Raising a lower bound with cutting planes, one fixed square at a time: one N=O bond of thionitrous acid with its H–S–N–O dihedral at 60°

Thionitrous acid (HNOS, SMILES SN=O), turned about its S–N bond so that the dihedral H–S–N–O is 60° (from 180°). Bond lengths in Å: N–O 1.20. We keep 4 electrons in 4 localized RHF/6-31G* orbitals, and freeze the other 28. Filled in the mean field: 1 = σ(N–O), 2 = π(N–O). Empty: 3 = π*(N–O), 4 = σ*(N–O).

Let a_p and b_p remove an up and a down electron from orbital p, and E_pq = a_p†a_q + b_p†b_q. Then H = Σ h_pq E_pq + ½ Σ (pq|rs) (E_pq E_rs − δ_qr E_ps) is defined by these rounded integrals, with h_pq = h_qp and (pq|rs) = (qp|rs) = (rs|pq). Any others are set to zero. That can drop small repulsion integrals. With that and the rounding, this H is only a model of the active space. Energies are in millihartree.
h11 = −3465, h22 = −2419, h33 = −2021, h44 = −1878, h12 = 4, h13 = 8, h14 = 120, h23 = 112, h24 = −5, h34 = −13
(11|11) = 932, (11|22) = 647, (11|33) = 615, (11|44) = 812, (22|22) = 585, (22|33) = 563, (22|44) = 611, (33|33) = 599, (33|44) = 616, (44|44) = 777
(12|12) = 71, (13|13) = 26, (14|14) = 198, (23|23) = 180, (24|24) = 33, (34|34) = 41
(11|12) = −2, (11|13) = −4, (11|14) = −38, (11|23) = −29, (11|24) = 3, (11|34) = 4, (22|12) = −2, (22|14) = −44, (22|23) = −55, (22|24) = 2, (22|34) = 4, (33|14) = 15, (33|23) = 19, (33|34) = 2, (44|13) = −3, (44|14) = −20, (44|23) = −15, (44|34) = 3
(12|14) = 4, (12|23) = 5, (12|24) = −5, (12|34) = 47, (13|24) = 29, (13|34) = 5, (14|23) = 146, (14|34) = −4, (23|34) = −3

E₀ is the lowest energy of this finite-basis H for 4 electrons with total spin 0. ⟨H⟩ is linear in the moments γ_pq = ⟨E_pq⟩ and Γ(pq|rs) = ⟨E_pq E_rs⟩ − δ_qr γ_ps, the spin-free one- and two-electron reduced density matrices (RDMs). As H is real, we can take the state to be real, with γ_pq = γ_qp and Γ(pq|rs) = Γ(rs|pq) = Γ(qp|sr). Minimizing ⟨H⟩ over all values of the moments that meet a chosen set of necessary conditions is a semidefinite program, and gives a lower bound (the variational 2-RDM method, or bootstrap).

Our operators are the excitations E_pq, the triplet excitations M_pq = √6 b_p†a_q, the singlet pairs S_pq = b_q a_p + b_p a_q, the triplet pairs T_pq = √6 a_q a_p, the hole pairs S† and T†, and c_p = √2 a_p and c†. The square roots only clear fractions. Averaging a state over all directions of its spin leaves γ and Γ unchanged, so we always do so, for trial states too. Then γ and Γ determine the averages of our operators' products, through ⟨a_p†a_q⟩ = γ_pq/2, ⟨a_p†b_r†b_s a_q⟩ = [2Γ(pq|rs) + Γ(ps|rq)]/6 and ⟨a_p†a_r†a_s a_q⟩ = [Γ(pq|rs) − Γ(ps|rq)]/6, and the same with a and b exchanged.

The N-representability conditions that we impose are:
- Sum rules, two for the number of electrons and one for the total spin: Σ γ_pp = 4, Σ_r Γ(pq|rr) = 3γ_pq and Σ_r Γ(pr|rq) = 0.
- The square O†O has ⟨O†O⟩ ≥ 0 for every real combination O of the operators in a chosen basis, so that their moment matrix ⟨A†B⟩ is positive semidefinite. It has a block for each type of operator, and the constant 1 counts as type E. Complete blocks give the P (S, T), Q (S†, T†) and G (E, M) conditions.

For a cubic operator O, the three-body terms cancel in the anticommutator {O†, O} = O†O + OO†, which we take as its square. So ⟨{O†, O}⟩ ≥ 0 is one more condition on the same moments (Erdahl). Cubic operators in the basis get blocks of their own, with entries ⟨{A†, B}⟩. The blocks Ec and Ma hold the products E_pq c_r (spin 1/2) and M_pq a_r (spin 3/2), and if complete they give the T2 condition. Sc and Ta hold S_pq c_r (spin 1/2) and T_pq a_r (spin 3/2), and give T1. Not all are independent, as S_pq c_r + S_qr c_p + S_rp c_q = 0.

This H is small enough to diagonalize, so we do that first. To make a trial state, we take the main kets of the exact lowest state, and optimize and round their amplitudes. This trial state, which we don't normalize, gives an upper bound. In its kets, pq creates the singlet pair a_p†b_q† + a_q†b_p†, and pp creates a_p†b_p†.
ψ = 500|11 22⟩ − 100|11 33⟩ − 30|22 44⟩ − 17|14 23⟩ + 16|11 23⟩ + 12|12 34⟩ + 10|33 44⟩ − 8|11 44⟩ + 4|14 33⟩ − 4|22 33⟩ − 2|14 22⟩
Its energy is U ≈ −7880.178, and its correlation energy, counted from its first ket, is 75. The orbitals hold 1.98, 1.91, 0.09 and 0.02 electrons. By the gap we mean U minus the lower bound, and by a gain or loss a rise or fall of the lower bound. We also use E₀ to judge our progress and decide when to stop.

We start with every linear and quadratic operator in the basis. The bound is then −7882.069.

Instead of enlarging the basis, we now add cutting planes: single conditions ⟨{O†, O}⟩ ≥ 0, in which O has up to 6 terms with fixed coefficients. The most violated cut on a few operators is the lowest eigenvector of their moment matrix at the minimizer. We also try 1 − θ times that matrix plus θ times the trial state's, which favours an O that nearly annihilates ψ. The eigenvectors are scaled and rounded to integers.

If the square averages to −v at the minimizer and to s in ψ, then moving the minimizer a fraction v/(v + s) of the way to ψ satisfies the cut. So its gain has the ceiling gap × v/(v + s). At each step we search the cubic operators for small sets that give a violated cut, and shortlist up to ten by cheap estimates that use ψ. We make their cuts for θ = 0, 0.5, 0.8 and 0.95, and discard any that the minimizer satisfies. We try the rest by solving again, and keep the best. Those that we show or work through are picked afterwards: the winner, and a random sample that favours cuts from the same set. Choices are made before rounding, and ties or very near ties are broken arbitrarily. Gains, losses and computed bounds follow from the rounded gaps, so a very small gain or loss shows as zero. Moments, matrix entries, weights and other diagnostics are each rounded from unrounded values, so they can disagree in the last digits, or show as zero when small. Numbers are computed in floating point unless they are called proved. Proved bounds are rounded outwards, and the windows between them come from the printed numbers, as do percentages. By the minimizer we mean the optimal moments, taken near their analytic centre if they aren't unique.

The dual solution is a certificate: it writes ⟨H⟩ as the bound plus nonnegative terms, such as weighted squares. A term's slack is its value in ψ, so the slacks add up to the gap and show where the bound, or ψ, falls short. In a tight certificate, an operator's square can therefore have a large weight only if the operator nearly annihilates ψ. A certificate's split into squares isn't unique, so squares that we quote in different places can come from different splits.

Step 1. The gap is 1.891. We try 26 cuts, and show 7.
Slack in each block or other part of the certificate, leaving out any that rounds to zero: E 1.51, M 0.15, S 0.03, S† 0.02, T 0.09, T† 0.09.
The minimizer has γ33 = 0.094 (0.088 in ψ) and Γ(13|31) = −0.094 (−0.087 in ψ; coefficient 26 in ⟨H⟩, counting every term with this moment). For A = S13c2, B = S34c2 and C = S33c1,
⟨{A†, A}⟩ = 4 − 2γ11 − 2γ22 − 2γ33 + Γ(11|22) + 2Γ(11|33) + 2Γ(13|31) + Γ(22|33) = −0.0024
⟨{A†, B}⟩ = −2γ14 + 2Γ(13|34) + Γ(14|22) + 2Γ(14|33) = −0.003, ⟨{B†, B}⟩ = 4 − 2γ22 − 2γ33 − 2γ44 + Γ(22|33) + Γ(22|44) + 2Γ(33|44) + 2Γ(34|43) = 0.025
⟨{A†, C}⟩ = 2γ23 + 2Γ(12|31) − 2Γ(23|33) = 0.031, ⟨{B†, C}⟩ = 2Γ(12|34) = −0.086, ⟨{C†, C}⟩ = 8 − 4γ11 − 8γ33 + 4Γ(11|33) + 4Γ(33|33) = 0.36
In ψ, these entries are 0.00232; −0.00436, 0.0274; 0.0247, −0.0802, 0.3307.
θ | O | ⟨{O†, O}⟩ | in ψ | ceiling | gain
0 | 5A − 2B − C | −0.19 | 0.018 | 1.73 | 0.129
0.5 | 6A − 2B − C | −0.27 | 0.011 | 1.82 | 0.154
0.95 | 22A − 5B − 3C | −3.3 | 0.08 | 1.85 | 0.167
0.8 | 3 E13c2 − E12c2 − E43c2 | −0.068 | 0.016 | 1.53 | 0.168
0.8 | 6 E42c3 + E43c3 | −0.17 | 0.062 | 1.39 | 0.183
0.5 | 6 M33a4 − 5 M11a4 − 3 M31a3 − 2 M32a4 | −0.75 | 0.052 | 1.77 | 0.150
0.95 | 21 S13c2 + 16 S11c4 + 6 S23c4 − 5 S23c1 − 4 S33c1 | −6.4 | 0.03 | 1.88 | 0.340
We keep the square of 21 S13c2 + 16 S11c4 + 6 S23c4 − 5 S23c1 − 4 S33c1. Since S23c1 takes an electron from the nearly empty π*(N–O), and its adjoint puts an electron into the nearly full σ(N–O), both nearly annihilate ψ, and its square averages to only 0.040 there.

Step 2. The gap is 1.551. We try 23 cuts, and show 7.
The minimizer has γ33 = 0.092 (0.088 in ψ) and Γ(12|13) = 0.0017 (0.0005 in ψ; coefficient 0 in ⟨H⟩). For A = S24c3, B = S11c4 and C = S33c4,
⟨{A†, A}⟩ = 4 − 2γ22 − 2γ33 − 2γ44 + Γ(22|33) + 2Γ(22|44) + 2Γ(24|42) + Γ(33|44) = −0.0013
⟨{A†, B}⟩ = −2Γ(12|13) = −0.0033, ⟨{B†, B}⟩ = 8 − 8γ11 − 4γ44 + 4Γ(11|11) + 4Γ(11|44) = 0.000
⟨{A†, C}⟩ = 2γ23 − 2Γ(23|33) − 2Γ(23|44) − 2Γ(24|43) = 0.112, ⟨{B†, C}⟩ = 4Γ(13|13) = 0.02, ⟨{C†, C}⟩ = 8 − 8γ33 − 4γ44 + 4Γ(33|33) + 4Γ(33|44) = 7.57
In ψ, these entries are 0.0023; −0.00097, 0.0024; 0.1216, −0.063, 7.57.
θ | O | ⟨{O†, O}⟩ | in ψ | ceiling | gain
0 | 40A + 27B − C | −12 | 4.6 | 1.12 | 0.183
0.5 | 40A + 21B − C | −10 | 3.6 | 1.14 | 0.191
0.8 | 40A + 13B − C | −7.4 | 2.6 | 1.15 | 0.205
0.95 | 40A + 3B − C | −4.4 | 1.7 | 1.12 | 0.166
0.5 | 22 M41a4 − 20 M21a2 + 18 M22a4 + 17 M21a3 − 3 M31a2 + M23a4 | −14 | 0.7 | 1.48 | 0.302
0.5 | S13c2 − S44c1 | −0.0078 | 0.00086 | 1.40 | 0.024
0.5 | 27 S24c3 + 23 S23c1 − 18 S22c4 − 3 S33c4 − S22c1 | −13 | 0.5 | 1.49 | 0.367
We keep the square of 27 S24c3 + 23 S23c1 − 18 S22c4 − 3 S33c4 − S22c1. To see why S22c4 and S33c4 go together, note that (S22c4)†|11 33⟩ = (S33c4)†|11 22⟩. These kets have amplitudes −100 and 500 in ψ, so they cancel in the adjoint of S22c4 + 0.2 S33c4. Its square averages to 0.024 in ψ, against 0.33 for S22c4 alone.

Step 3. The gap is 1.184. We try 23 cuts, and show 8.
Terms with most slack, taking at most one from each block: the square of E14 + 0.33 E23 + 0.16 E32 + 0.14 + … with weight 648 has 0.39; the square of S11† − 0.91 S12† + 0.35 S22† − 0.23 S23† + … with weight 83 has 0.10.
The minimizer has Γ(11|33) = 0.1670 (0.1652 in ψ) and Γ(12|12) = 0.001 (0.005 in ψ; coefficient 71 in ⟨H⟩). For A = M12a3, B = M11a4 and C = M21a3,
⟨{A†, A}⟩ = 3γ11 − 2Γ(11|22) − 2Γ(11|33) − Γ(12|21) − Γ(13|31) + Γ(22|33) − Γ(23|32) = −0.00025
⟨{A†, B}⟩ = Γ(12|43) − Γ(13|42) = −0.00277, ⟨{B†, B}⟩ = 3γ11 − 3Γ(11|11) − Γ(11|44) − 2Γ(14|41) = 0.0058
⟨{A†, C}⟩ = −3Γ(12|12) = −0.0034, ⟨{B†, C}⟩ = −2Γ(12|34) − Γ(14|32) = 0.0357, ⟨{C†, C}⟩ = 3γ22 − 2Γ(11|22) + Γ(11|33) − Γ(12|21) − Γ(13|31) − 2Γ(22|33) − Γ(23|32) = 0.256
In ψ, these entries are 0.00182; −0.00327, 0.00654; −0.0145, 0.0354, 0.248.
θ | O | ⟨{O†, O}⟩ | in ψ | ceiling | gain
0 | 9A + 7B − C | −0.27 | 0.069 | 0.94 | 0.107
0.5 | 11A + 9B − C | −0.42 | 0.032 | 1.10 | 0.164
0.8 | 13A + 11B − C | −0.57 | 0.010 | 1.16 | 0.208
0.95 | 16A + 13B − C | −0.80 | 0.002 | 1.18 | 0.222
0.8 | 3 E42c3 + E12c3 + E43c3 | −0.027 | 0.016 | 0.74 | 0.096
0 | 3 M21a2 − 2 M12a3 + 2 M22a4 − 2 M41a4 + M21a3 | −0.13 | 0.016 | 1.05 | 0.148
0 | 4 S24c3 + 3 S11c4 + 3 S12c3 + S22c4 | −0.17 | 0.021 | 1.05 | 0.175
0 | 6 S24c3 + 3 S12c3 + S22c4 | −0.15 | 0.040 | 0.93 | 0.116
We keep the square of 16 M12a3 + 13 M11a4 − M21a3. Since M12a3 puts an electron into the nearly full σ(N–O), and its adjoint puts an electron into the nearly full π(N–O), both nearly annihilate ψ, and its square averages to only 0.0018 there.

Step 4. The gap is 0.962. We try 17 cuts, and show 6.
The minimizer has Γ(12|24) = 0.008 (0.012 in ψ; coefficient −10 in ⟨H⟩) and γ14 = −0.0129 (−0.0154 in ψ; coefficient 240 in ⟨H⟩). For A = S24c3, B = S11c4, C = S12c3 and D = S22c4,
⟨{A†, A}⟩ = 4 − 2γ22 − 2γ33 − 2γ44 + Γ(22|33) + 2Γ(22|44) + 2Γ(24|42) + Γ(33|44) = 0.00228
⟨{A†, B}⟩ = −2Γ(12|13) = −0.00325, ⟨{B†, B}⟩ = 8 − 8γ11 − 4γ44 + 4Γ(11|11) + 4Γ(11|44) = 0.0023
⟨{A†, C}⟩ = −2γ14 + 2Γ(12|24) + 2Γ(14|22) + Γ(14|33) = 0.00157, ⟨{B†, C}⟩ = 2Γ(12|43) = −0.0054, ⟨{C†, C}⟩ = 4 − 2γ11 − 2γ22 − 2γ33 + 2Γ(11|22) + Γ(11|33) + 2Γ(12|21) + Γ(22|33) = 0.0222
⟨{A†, D}⟩ = 2γ23 − 2Γ(22|23) + 2Γ(24|43) = −0.0237, ⟨{B†, D}⟩ = 4Γ(12|12) = 0.017, ⟨{C†, D}⟩ = 2Γ(12|34) = −0.0775, ⟨{D†, D}⟩ = 8 − 8γ22 − 4γ44 + 4Γ(22|22) + 4Γ(22|44) = 0.343
In ψ, these entries are 0.0023; −0.00097, 0.0024; 0.00436, −0.0074, 0.0274; −0.0247, 0.0194, −0.0802, 0.331.
θ | O | ⟨{O†, O}⟩ | in ψ | ceiling | gain
0 | 5A + 3B + 3C + D | −0.13 | 0.013 | 0.87 | 0.061
0.5 | 6A + 4B + 3C + D | −0.18 | 0.009 | 0.92 | 0.058
0.95 | 7A + 4B + 3C + D | −0.22 | 0.008 | 0.93 | 0.055
0.95 | 15 M41a4 − 13 M21a2 + 4 M12a3 − 4 M22a4 − 3 M21a3 | −0.93 | 0.040 | 0.92 | 0.018
0.5 | 18 S23c4 − 13 S11c4 − 13 S33c1 − 9 S12c3 − 4 S22c4 − 2 S22c1 | −3.4 | 0.11 | 0.93 | 0.118
0 | 10 S23c4 − 7 S11c4 − 7 S33c1 − S22c1 − S22c4 | −0.73 | 0.21 | 0.75 | 0.081
We keep the square of 18 S23c4 − 13 S11c4 − 13 S33c1 − 9 S12c3 − 4 S22c4 − 2 S22c1. Note that S33c1|11 33⟩ = S22c1|11 22⟩. These kets have amplitudes −100 and 500 in ψ, so they cancel in S33c1 + 0.2 S22c1. Its square averages to 0.024 in ψ, against 0.33 for S33c1 alone.

Step 5. The gap is 0.844. We try 23 cuts, and show 6.
Slack by part: E 0.50, M 0.18, S 0.07, S† 0.06, cuts 0.03.
The minimizer has γ23 = 0.040 (0.048 in ψ; coefficient 224 in ⟨H⟩) and Γ(11|23) = 0.081 (0.096 in ψ; coefficient −58 in ⟨H⟩). For A = M32a3, B = M22a3, C = M11a2 and D = M43a4,
⟨{A†, A}⟩ = 3γ33 − Γ(22|33) − 2Γ(23|32) − 3Γ(33|33) = 0.0037
⟨{A†, B}⟩ = 3γ23 − 3Γ(22|23) − 3Γ(23|33) = −0.0021, ⟨{B†, B}⟩ = 3γ22 − 3Γ(22|22) − Γ(22|33) − 2Γ(23|32) = 0.0044
⟨{A†, C}⟩ = Γ(11|33) + 2Γ(13|31) = −0.0095, ⟨{B†, C}⟩ = Γ(11|23) + 2Γ(12|31) = −0.0013, ⟨{C†, C}⟩ = 3γ11 − 3Γ(11|11) − Γ(11|22) − 2Γ(12|21) = 0.0164
⟨{A†, D}⟩ = Γ(23|44) + 2Γ(24|43) = −0.0008, ⟨{B†, D}⟩ = Γ(22|44) + 2Γ(24|42) = −0.0084, ⟨{C†, D}⟩ = 0, ⟨{D†, D}⟩ = 3γ44 − Γ(33|44) − 2Γ(34|43) − 3Γ(44|44) = 0.018
In ψ, these entries are 0.00654; 0, 0.00654; −0.00927, −0.00164, 0.0136; 0.00164, −0.00927, 0, 0.0136.
θ | O | ⟨{O†, O}⟩ | in ψ | ceiling | gain
0 | 4A + 3B + 2C + D | −0.092 | 0.021 | 0.69 | 0.096
0.5 | 3A + 2C + 2B + D | −0.054 | 0.0014 | 0.82 | 0.085
0.95 | 8A + 6C + 6B + 3D | −0.40 | 0.003 | 0.84 | 0.073
0 | 2 M32a3 + M11a2 + M22a3 | −0.013 | 0.0060 | 0.58 | 0.052
0 | 16 M11a4 − 10 M33a4 + 9 M41a4 − 4 M32a4 + M23a4 | −1.4 | 0.06 | 0.81 | 0.071
0.8 | 28 S22c3 + 26 S14c3 + 26 S33c2 − 8 S44c2 + S11c2 | −8.1 | 0.10 | 0.83 | 0.065
We keep the square of 4 M32a3 + 3 M22a3 + 2 M11a2 + M43a4.

Step 6. The gap is 0.748. We try 24 cuts, and show 8.
The minimizer has Γ(14|32) = 0.0476 (0.0448 in ψ; coefficient 292 in ⟨H⟩) and γ33 = 0.0877 (0.0884 in ψ). For A = M31a3, B = M32a4, C = M21a3 and D = M23a4,
⟨{A†, A}⟩ = 3γ33 − Γ(11|33) − 2Γ(13|31) − 3Γ(33|33) = 0.04154
⟨{A†, B}⟩ = Γ(12|34) − Γ(14|32) = −0.0875, ⟨{B†, B}⟩ = 3γ33 − 2Γ(22|33) + Γ(22|44) − Γ(23|32) − Γ(24|42) − 2Γ(33|44) − Γ(34|43) = 0.2499
⟨{A†, C}⟩ = 3γ23 − 2Γ(11|23) − Γ(12|31) − 3Γ(23|33) = 0.0397, ⟨{B†, C}⟩ = 0, ⟨{C†, C}⟩ = 3γ22 − 2Γ(11|22) + Γ(11|33) − Γ(12|21) − Γ(13|31) − 2Γ(22|33) − Γ(23|32) = 0.250
⟨{A†, D}⟩ = Γ(13|24) + 2Γ(14|23) = −0.3414, ⟨{B†, D}⟩ = −3Γ(23|23) = 1.1431, ⟨{C†, D}⟩ = Γ(12|24) + Γ(13|34) + 2Γ(14|22) − Γ(14|33) = −0.008, ⟨{D†, D}⟩ = 3γ22 − 2Γ(22|33) − 2Γ(22|44) − Γ(23|32) − Γ(24|42) + Γ(33|44) − Γ(34|43) = 5.682
In ψ, these entries are 0.04402; −0.084897, 0.24801; 0.0403, 0, 0.248; −0.33445, 1.14277, −0.0132, 5.681.
θ | O | ⟨{O†, O}⟩ | in ψ | ceiling | gain
0 | 17A + 15B − 3C − 2D | −0.93 | 0.090 | 0.68 | 0.011
0.5 | 24A + 22B − 4C − 3D | −1.9 | 0.10 | 0.71 | 0.012
0.8 | 29A + 28B − 5C − 4D | −2.8 | 0.08 | 0.73 | 0.010
0.95 | 35A + 35B − 6C − 5D | −4.1 | 0.06 | 0.74 | 0.010
0.5 | 22 M21a3 − 17 M33a4 + 14 M22a4 + 5 M32a4 − 3 M31a2 | −2.7 | 0.17 | 0.70 | 0.011
0.8 | 12 M33a4 − 7 M21a3 − 2 M32a4 + M31a2 | −0.36 | 0.027 | 0.70 | 0.009
0 | 12 S23c4 − 8 S33c1 + 5 S11c4 − 2 S22c4 − S22c1 | −0.69 | 0.088 | 0.66 | 0.009
0.95 | 18 S23c1 − 14 S22c4 + 3 S33c1 − 2 S33c4 | −1.2 | 0.05 | 0.72 | 0.010
We keep the square of 24 M31a3 + 22 M32a4 − 4 M21a3 − 3 M23a4. Note that (M32a4)†|11 33⟩ = −(M23a4)†|11 22⟩. These kets have amplitudes −100 and 500 in ψ, so they cancel in the adjoint of M32a4 − 0.2 M23a4. Its square averages to 0.018 in ψ, against 0.25 for M32a4 alone.

Step 7. The gap is 0.736. We try 19 cuts, and show 6.
Terms with most slack: the square of E14 + 0.3 E23 + 0.15 E32 + 0.09 E41 + … with weight 700 has 0.37.
The minimizer has Γ(11|14) = −0.0132 (−0.0162 in ψ; coefficient −76 in ⟨H⟩) and γ44 = 0.0184 (0.0179 in ψ). For A = S13c2, B = S44c1, C = S11c4 and D = S33c1,
⟨{A†, A}⟩ = 4 − 2γ11 − 2γ22 − 2γ33 + Γ(11|22) + 2Γ(11|33) + 2Γ(13|31) + Γ(22|33) = 0.0020
⟨{A†, B}⟩ = −2Γ(24|34) = 0.00074, ⟨{B†, B}⟩ = 8 − 4γ11 − 8γ44 + 4Γ(11|44) + 4Γ(44|44) = 0.0016
⟨{A†, C}⟩ = 2Γ(13|42) = −0.0012, ⟨{B†, C}⟩ = 4γ14 − 4Γ(11|14) − 4Γ(14|44) = −0.0001, ⟨{C†, C}⟩ = 8 − 8γ11 − 4γ44 + 4Γ(11|11) + 4Γ(11|44) = 0.0015
⟨{A†, D}⟩ = 2γ23 + 2Γ(12|31) − 2Γ(23|33) = 0.0233, ⟨{B†, D}⟩ = 4Γ(34|34) = 0.0239, ⟨{C†, D}⟩ = −4Γ(13|43) = −0.001, ⟨{D†, D}⟩ = 8 − 4γ11 − 8γ33 + 4Γ(11|33) + 4Γ(33|33) = 0.334
In ψ, these entries are 0.00232; 0.00194, 0.00242; −0.00091, 0, 0.0024; 0.02468, 0.02786, −0.0012, 0.3307.
θ | O | ⟨{O†, O}⟩ | in ψ | ceiling | gain
0 | 7A + 7B + 3C − D | −0.11 | 0.008 | 0.69 | 0.006
0.8 | 7B + 6A + 2C − D | −0.089 | 0.0021 | 0.72 | 0.004
0.95 | 15B + 10A + 3C − 2D | −0.30 | 0.004 | 0.73 | 0.003
0.95 | 21 M42a3 + 12 M11a4 − 9 M33a4 + 3 M32a4 − M21a4 | −0.66 | 0.006 | 0.73 | 0.003
0.8 | 12 M42a3 + 9 M11a4 − 7 M33a4 + 2 M32a4 | −0.27 | 0.006 | 0.72 | 0.002
0 | 7 S44c1 + 6 S13c2 + 3 S22c3 − S33c1 | −0.11 | 0.031 | 0.57 | 0.002
We keep the square of 7 S13c2 + 7 S44c1 + 3 S11c4 − S33c1.

Step 8. The gap is 0.730. We try 9 cuts, and show 6.
The minimizer has Γ(24|42) = −0.0172 (−0.0163 in ψ; coefficient 33 in ⟨H⟩) and γ44 = 0.0183 (0.0179 in ψ). For A = S24c3, B = S34c2 and C = S22c4,
⟨{A†, A}⟩ = 4 − 2γ22 − 2γ33 − 2γ44 + Γ(22|33) + 2Γ(22|44) + 2Γ(24|42) + Γ(33|44) = 0.00143
⟨{A†, B}⟩ = −2 + γ22 + γ33 + γ44 − Γ(22|44) + Γ(23|32) − Γ(24|42) − Γ(33|44) − Γ(34|43) = 0.00654, ⟨{B†, B}⟩ = 4 − 2γ22 − 2γ33 − 2γ44 + Γ(22|33) + Γ(22|44) + 2Γ(33|44) + 2Γ(34|43) = 0.0253
⟨{A†, C}⟩ = 2γ23 − 2Γ(22|23) + 2Γ(24|43) = −0.0236, ⟨{B†, C}⟩ = 2γ23 − 2Γ(22|23) − 2Γ(23|44) − 2Γ(24|43) = −0.025, ⟨{C†, C}⟩ = 8 − 8γ22 − 4γ44 + 4Γ(22|22) + 4Γ(22|44) = 0.333
In ψ, these entries are 0.0023166; 0.005042, 0.0274; −0.02468, −0.02795, 0.3307.
θ | O | ⟨{O†, O}⟩ | in ψ | ceiling | gain
0 | 15A − 3B + C | −0.26 | 0.072 | 0.57 | 0.004
0.5 | 14A − 2B + C | −0.21 | 0.033 | 0.63 | 0.004
0.8 | 15A − 2B + C | −0.24 | 0.030 | 0.65 | 0.004
0.5 | 9 M41a4 − 6 M21a2 − M21a3 | −0.16 | 0.025 | 0.63 | 0.004
0 | 12 M31a4 + M41a3 | −0.092 | 0.014 | 0.63 | 0.003
0.5 | 16 S24c3 + 2 S23c4 + S22c4 | −0.21 | 0.033 | 0.63 | 0.004
We keep the square of 15 S24c3 − 3 S34c2 + S22c4.

Step 9. The gap is 0.726. We try 24 cuts, and show 5.
The minimizer has Γ(22|44) = 0.0249 (0.0233 in ψ). For A = M42a3 and B = M32a4,
⟨{A†, A}⟩ = 3γ44 + Γ(22|33) − 2Γ(22|44) − Γ(23|32) − Γ(24|42) − 2Γ(33|44) − Γ(34|43) = 0.001184
⟨{A†, B}⟩ = −3Γ(34|34) = −0.01892, ⟨{B†, B}⟩ = 3γ33 − 2Γ(22|33) + Γ(22|44) − Γ(23|32) − Γ(24|42) − 2Γ(33|44) − Γ(34|43) = 0.2502
In ψ, these entries are 0.001817; −0.020895, 0.248.
θ | O | ⟨{O†, O}⟩ | in ψ | ceiling | gain
0 | 13A + B | −0.042 | 0.012 | 0.56 | 0.006
0.5 | 12A + B | −0.033 | 0.0082 | 0.58 | 0.006
0.5 | 7 M11a4 − 5 M33a4 + M31a3 + M32a3 + M32a4 | −0.067 | 0.015 | 0.59 | 0.009
0 | 8 S13c4 + 5 S24c3 + 2 S12c3 − 2 S34c1 + S22c4 | −0.091 | 0.050 | 0.47 | 0.002
0.95 | 29 S13c4 + 23 S24c3 − 4 S23c1 − 4 S34c1 + 3 S22c4 | −1.1 | 0.19 | 0.62 | 0.001
We keep the square of 7 M11a4 − 5 M33a4 + M31a3 + M32a3 + M32a4.

Step 10. The gap is 0.717. We try 22 cuts, and show 7.
The minimizer has Γ(11|23) = 0.0935 (0.0962 in ψ; coefficient −58 in ⟨H⟩) and Γ(14|41) = 0.0072 (0.0060 in ψ; coefficient 198 in ⟨H⟩). For A = M31a4, B = M21a4, C = M41a3 and D = M21a3,
⟨{A†, A}⟩ = 3γ33 − 2Γ(11|33) + Γ(11|44) − Γ(13|31) − Γ(14|41) − 2Γ(33|44) − Γ(34|43) = 0.001303
⟨{A†, B}⟩ = 3γ23 − 2Γ(11|23) − Γ(12|31) − 2Γ(23|44) − Γ(24|43) = 0.00037, ⟨{B†, B}⟩ = 3γ22 − 2Γ(11|22) + Γ(11|44) − Γ(12|21) − Γ(14|41) − 2Γ(22|44) − Γ(24|42) = 0.0015
⟨{A†, C}⟩ = −3Γ(34|34) = −0.0199, ⟨{B†, C}⟩ = −3Γ(24|34) = 0.0029, ⟨{C†, C}⟩ = 3γ44 + Γ(11|33) − 2Γ(11|44) − Γ(13|31) − Γ(14|41) − 2Γ(33|44) − Γ(34|43) = 0.254
⟨{A†, D}⟩ = −3Γ(23|43) = −0.0084, ⟨{B†, D}⟩ = Γ(11|34) − Γ(13|41) − 2Γ(22|34) − Γ(23|42) = 0.001, ⟨{C†, D}⟩ = 3γ24 − 2Γ(11|24) − Γ(12|41) − Γ(23|34) − 2Γ(24|33) = 0.000, ⟨{D†, D}⟩ = 3γ22 − 2Γ(11|22) + Γ(11|33) − Γ(12|21) − Γ(13|31) − 2Γ(22|33) − Γ(23|32) = 0.25
In ψ, these entries are 0.001817; 0, 0.0018; −0.020895, 0.0029, 0.2534; 0, 0, 0, 0.25.
θ | O | ⟨{O†, O}⟩ | in ψ | ceiling | gain
0 | 23A − 7B + 2C + D | −0.40 | 0.31 | 0.40 | 0.004
0.5 | 40A − 9B + 3C + D | −1.1 | 0.41 | 0.52 | 0.011
0.8 | 40A − 7B + 3C | −0.66 | 0.14 | 0.59 | 0.012
0.95 | 12A − 2B + C | −0.059 | 0.0092 | 0.62 | 0.014
0.95 | 40 M31a4 + 3 M41a3 − 3 M43a4 | −0.58 | 0.21 | 0.53 | 0.006
0.95 | 12 S33c2 − S44c2 | −0.047 | 0.018 | 0.52 | 0.004
0.95 | 11 S33c2 − 4 S24c1 − S44c2 | −0.094 | 0.014 | 0.62 | 0.007
We keep the square of 12 M31a4 − 2 M21a4 + M41a3.

Step 11. The gap is 0.703. We try 22 cuts, and show 8.
The minimizer has Γ(22|23) = 0.071 (0.061 in ψ; coefficient −110 in ⟨H⟩). For A = S24c1, B = S33c2, C = S22c3, D = S12c4, F = S33c1 and G = S44c2,
⟨{A†, A}⟩ = 4 − 2γ11 − 2γ22 − 2γ44 + Γ(11|22) + Γ(11|44) + 2Γ(22|44) + 2Γ(24|42) = 0.00122
⟨{A†, B}⟩ = −2Γ(13|43) = −0.00004, ⟨{B†, B}⟩ = 8 − 4γ22 − 8γ33 + 4Γ(22|33) + 4Γ(33|33) = 0.00243
⟨{A†, C}⟩ = 2Γ(13|42) = −0.00117, ⟨{B†, C}⟩ = 4γ23 − 4Γ(22|23) − 4Γ(23|33) = −0.00044, ⟨{C†, C}⟩ = 8 − 8γ22 − 4γ33 + 4Γ(22|22) + 4Γ(22|33) = 0.0024
⟨{A†, D}⟩ = −2 + γ11 + γ22 + γ44 − Γ(11|22) − Γ(12|21) + Γ(14|41) − Γ(22|44) − Γ(24|42) = 0.00490, ⟨{B†, D}⟩ = −2Γ(13|43) = −0.00004, ⟨{C†, D}⟩ = 2Γ(12|43) = −0.0077, ⟨{D†, D}⟩ = 4 − 2γ11 − 2γ22 − 2γ44 + 2Γ(11|22) + Γ(11|44) + 2Γ(12|21) + Γ(22|44) = 0.0251
⟨{A†, F}⟩ = 4Γ(23|43) = 0.0147, ⟨{B†, F}⟩ = −4γ12 + 4Γ(12|33) = −0.0004, ⟨{C†, F}⟩ = −4Γ(12|32) = −0.0013, ⟨{D†, F}⟩ = −2Γ(23|43) = −0.007, ⟨{F†, F}⟩ = 8 − 4γ11 − 8γ33 + 4Γ(11|33) + 4Γ(33|33) = 0.33
⟨{A†, G}⟩ = 2γ14 + 2Γ(12|24) − 2Γ(14|44) = −0.0094, ⟨{B†, G}⟩ = 4Γ(34|34) = 0.0276, ⟨{C†, G}⟩ = −4Γ(24|34) = 0.0044, ⟨{D†, G}⟩ = 2γ14 − 2Γ(12|24) − 2Γ(14|22) − 2Γ(14|44) = −0.0178, ⟨{F†, G}⟩ = 0, ⟨{G†, G}⟩ = 8 − 4γ22 − 8γ44 + 4Γ(22|44) + 4Γ(44|44) = 0.341
In ψ, these entries are 0.00053; −0.000606, 0.00242; −0.00091, 0, 0.00242; 0.003255, −0.000606, −0.00745, 0.0256; 0, 0, 0, 0, 0.33; −0.00818, 0.02786, 0.00388, −0.0169, 0, 0.338.
θ | O | ⟨{O†, O}⟩ | in ψ | ceiling | gain
0 | 15A − 9B − 8C − 5D − F + G | −0.41 | 0.38 | 0.36 | 0.006
0.5 | 25A − 20B − 16C − 8D + 2G − F | −1.4 | 0.42 | 0.54 | 0.014
0.8 | 40A − 35B − 25C − 11D + 4G | −2.0 | 0.21 | 0.64 | 0.009
0.95 | 20A − 7B − 6C − 4D + G | −0.14 | 0.012 | 0.65 | 0.004
0.8 | 33 M41a4 − 26 M21a2 − 6 M21a3 − 6 M22a4 + 3 M11a3 + M12a4 | −1.3 | 0.19 | 0.61 | 0.010
0.5 | 6 M41a4 − 4 M21a2 + 3 M11a4 − M21a3 − M22a3 | −0.053 | 0.010 | 0.59 | 0.016
0 | 19 S24c3 − 6 S12c4 + 5 S12c3 + 3 S22c4 − S11c3 | −0.37 | 0.40 | 0.34 | 0.005
0.8 | 23 S24c3 + 5 S12c3 + 3 S22c4 − S12c4 | −0.20 | 0.10 | 0.47 | 0.005
We keep the square of 6 M41a4 − 4 M21a2 + 3 M11a4 − M21a3 − M22a3.

Steps 12 to 15, showing only what we keep:
step | gap | θ | O | ⟨{O†, O}⟩ | in ψ | ceiling | gain
12 | 0.687 | 0.5 | 31 S44c1 − 23 S13c2 − 6 S33c1 + 4 S12c3 − S22c1 | −1.4 | 0.07 | 0.65 | 0.012
13 | 0.675 | 0 | 20 M42a3 + 17 M22a4 + 15 M21a3 + 5 M32a4 − 2 M31a2 | −0.80 | 0.10 | 0.60 | 0.006
14 | 0.669 | 0.8 | 28 M21a3 + 28 M22a4 − 4 M31a2 + M23a4 − M32a3 | −0.33 | 0.21 | 0.41 | 0.005
15 | 0.664 | 0 | 12 M41a4 − 9 M21a2 + 3 M33a4 − 2 M21a3 | −0.048 | 0.044 | 0.35 | 0.004

With 15 cuts, the bound is −7880.838 and the gap is 0.660. We stop here to keep the program small. These are the cuts' weights in the final certificate, and what each is now worth:
step | gain when added | weight now | loss if removed now
1 | 0.340 | 0.071 | 0.091
2 | 0.367 | 0.029 | 0.083
3 | 0.222 | 0.25 | 0.094
4 | 0.118 | 0.017 | 0.014
5 | 0.096 | 0 | 0.000
6 | 0.012 | 0.013 | 0.002
7 | 0.006 | 0.36 | 0.020
8 | 0.004 | 0 | 0.000
9 | 0.009 | 0.47 | 0.013
10 | 0.014 | 0.25 | 0.006
11 | 0.016 | 0.42 | 0.008
12 | 0.012 | 0.029 | 0.019
13 | 0.006 | 0.014 | 0.009
14 | 0.005 | 0.032 | 0.007
15 | 0.004 | 0.15 | 0.004
Putting the cuts' terms into the basis instead (31 more operators), so that the solver can choose the coefficients, leaves a gap of 0.580.

Completing every cubic block would leave a gap of 0.019.

The sum-of-squares certificate for the conditions that we chose, rounded to rational numbers and verified in exact arithmetic, proves E₀ ≥ −7880.839.

With the trial state, we have proved −7880.839 ≤ E₀ ≤ −7880.178, a window of 0.661, or 0.88% of ψ's correlation energy. Our earlier diagonalization gave E₀ ≈ −7880.192, so the lower bound is off by 0.647 and the upper by 0.014.